Anharmonic zero-point energy of FZnI

In dimensionless normal coordinates q ∈ ℝ⁴, without rotational and Coriolis terms, model FZnI by H = Σωᵢ(pᵢ² + qᵢ²)/2 + V₃ + V₄ + 0.2Σqᵢ⁶, with pᵢ = −i∂ᵢ. In cm⁻¹, ω₁ = 667 (Zn–F stretch), ω₂ = 243 (Zn–I stretch), ω₃ = 114 (bend) and ω₄ = 114 (bend), and

V₃ = −34q₁³ − 14q₁²q₂ + 5.6q₁q₂² + 51(q₁q₃² + q₁q₄²) − 7.8q₂³ + 6(q₂q₃² + q₂q₄²),
V₄ = 2.6q₁⁴ + 0.44q₁²q₂² − 11(q₁²q₃² + q₁²q₄²) + 0.36q₂⁴ − 0.44(q₂²q₃² + q₂²q₄²) + 2.1(q₃⁴ + q₄⁴) + 4.2q₃²q₄².

These are the leading terms, rounded, of a fit to B3LYP/def2-TZVPP gradients, and the sextic wall is added by hand. Bound the lowest eigenvalue E. All claims are about this model, not about experiment.

Bounds, including any figure marked "at least", are rounded outwards (lower ones down, upper ones up), and the threshold for t is rounded up. Widths and percentages come from the printed numbers.

The wall is needed. Without it, the potential along q = t(−1, 0, 1, 0) is 390.5t² − 17t³ − 6.3t⁴, negative beyond t = 6.64, so a wave packet moved out there has arbitrarily low energy.

The harmonic ground state has energy 569, plus ¾(2.6 + 0.36 + 4.2) + ¼(0.44 − 22 − 0.88 + 4.2) = 0.81 from V₄ and 1.5 from the wall. So E ≤ 571.31. At second order, V₃'s mean slopes lower this by 2.8²/1334 + 12.7²/486 = 0.3377, and its three-quantum states by 2.0250 (0.7265 from q₁q₃²). The result, 568.9473, is no bound.

For polynomials Wᵢ(q), ‖(∂ᵢ + Wᵢ)ψ‖² ≥ 0 says that pᵢ² ≥ ∂ᵢWᵢ − Wᵢ². So E ≥ L if the potential plus Σωᵢ(∂ᵢWᵢ − Wᵢ²)/2 − L is a sum of squares. A semidefinite program finds W and Gram matrices of sizes 16, 8, 8 and 3, which are then made exact and checked. The slack is the distance from L to the best upper bound, 568.857, relative to the 2.45 by which the harmonic state lies above that.

terms in Wᵢ | coefficients | L | slack | time
linear | 8 | 367.9 | 8200% | 100 ms
linear, and qᵢ², qᵢ³ | 14 | 491.6 | 3150% | 100 ms
any quadratic (without qᵢ³) | 22 | 524.7 | 1800% | 100 ms
cubic in qᵢ and one other mode | 42 | 568.06 | 33% | 100 ms
any cubic | 48 | 568.08 | 32% | 200 ms

Ritz's method gives E ≤ 570.88 with up to 2 quanta (15 states), 568.877 with up to 4 quanta (70 states), 568.861 with up to 6 quanta (210 states) and 568.857 with up to 14 quanta (3060 states).

The last certificate's largest terms are

W₁ ≈ 0.998q₁ + 0.055q₃² + 0.055q₄² − 0.051q₁² − 0.027
W₂ ≈ 1.005q₂ − 0.047 − 0.032q₂² + 0.015q₃² + 0.015q₄²
W₃ ≈ 0.999q₃ + 0.13q₁q₃ − 0.03q₁²q₃ + 0.02q₂q₃ + 0.014q₃³
W₄ ≈ 0.999q₄ + 0.13q₁q₄ − 0.03q₁²q₄ + 0.02q₂q₄ + 0.014q₄³

To first order, 51q₁q₃² calls for 2·51/895 = 0.11 as the coefficient of q₁q₃ in W₃; the optimum has 0.13. The dual program is a relaxation: it minimizes the energy over moments of q that obey just these inequalities. The next table gives the fall in L when one Wᵢ alone is kept linear, and uncertified moments for linear W / cubic W / the best Ritz state.

mode | loss | ⟨q⟩ | ⟨q²⟩ | ⟨q⁴⟩
1 (667) | 100 | −0.152 / −0.005 / −0.005 | 0.856 / 0.509 / 0.507 | 11.49 / 0.79 / 0.77
2 (243) | 5.1 | 0.018 / 0.052 / 0.051 | 0.522 / 0.502 / 0.500 | 2.96 / 0.76 / 0.75
3 (114) | 0.53 | 0 | 1.024 / 0.500 / 0.495 | 16.61 / 0.78 / 0.73
4 (114) | 0.53 | 0 | 1.024 / 0.500 / 0.495 | 16.61 / 0.78 / 0.73

Of the first row's slack, the second row (one-mode terms) removes 62%, and the fourth (those and pairs of modes) 99.60%. For this model of FZnI, 568.08 ≤ E ≤ 568.857, a width of 0.14% of E. The harmonic value 569 is too high by at least 0.14, and the second-order one is too high by at least 0.090. With the wall raised from 0.2, the same methods give [569.9, 571.7] (width 1.8) at 0.6 and [575.6, 580.0] (width 4.4) at 2.

Gaps and ratios use the printed bounds unless stated. Intermediate decimals and uncertified values are each rounded from full precision, but the second-order result uses the printed terms. The final lower bound is the row 'any cubic', and needs its whole certificate, not just the terms printed.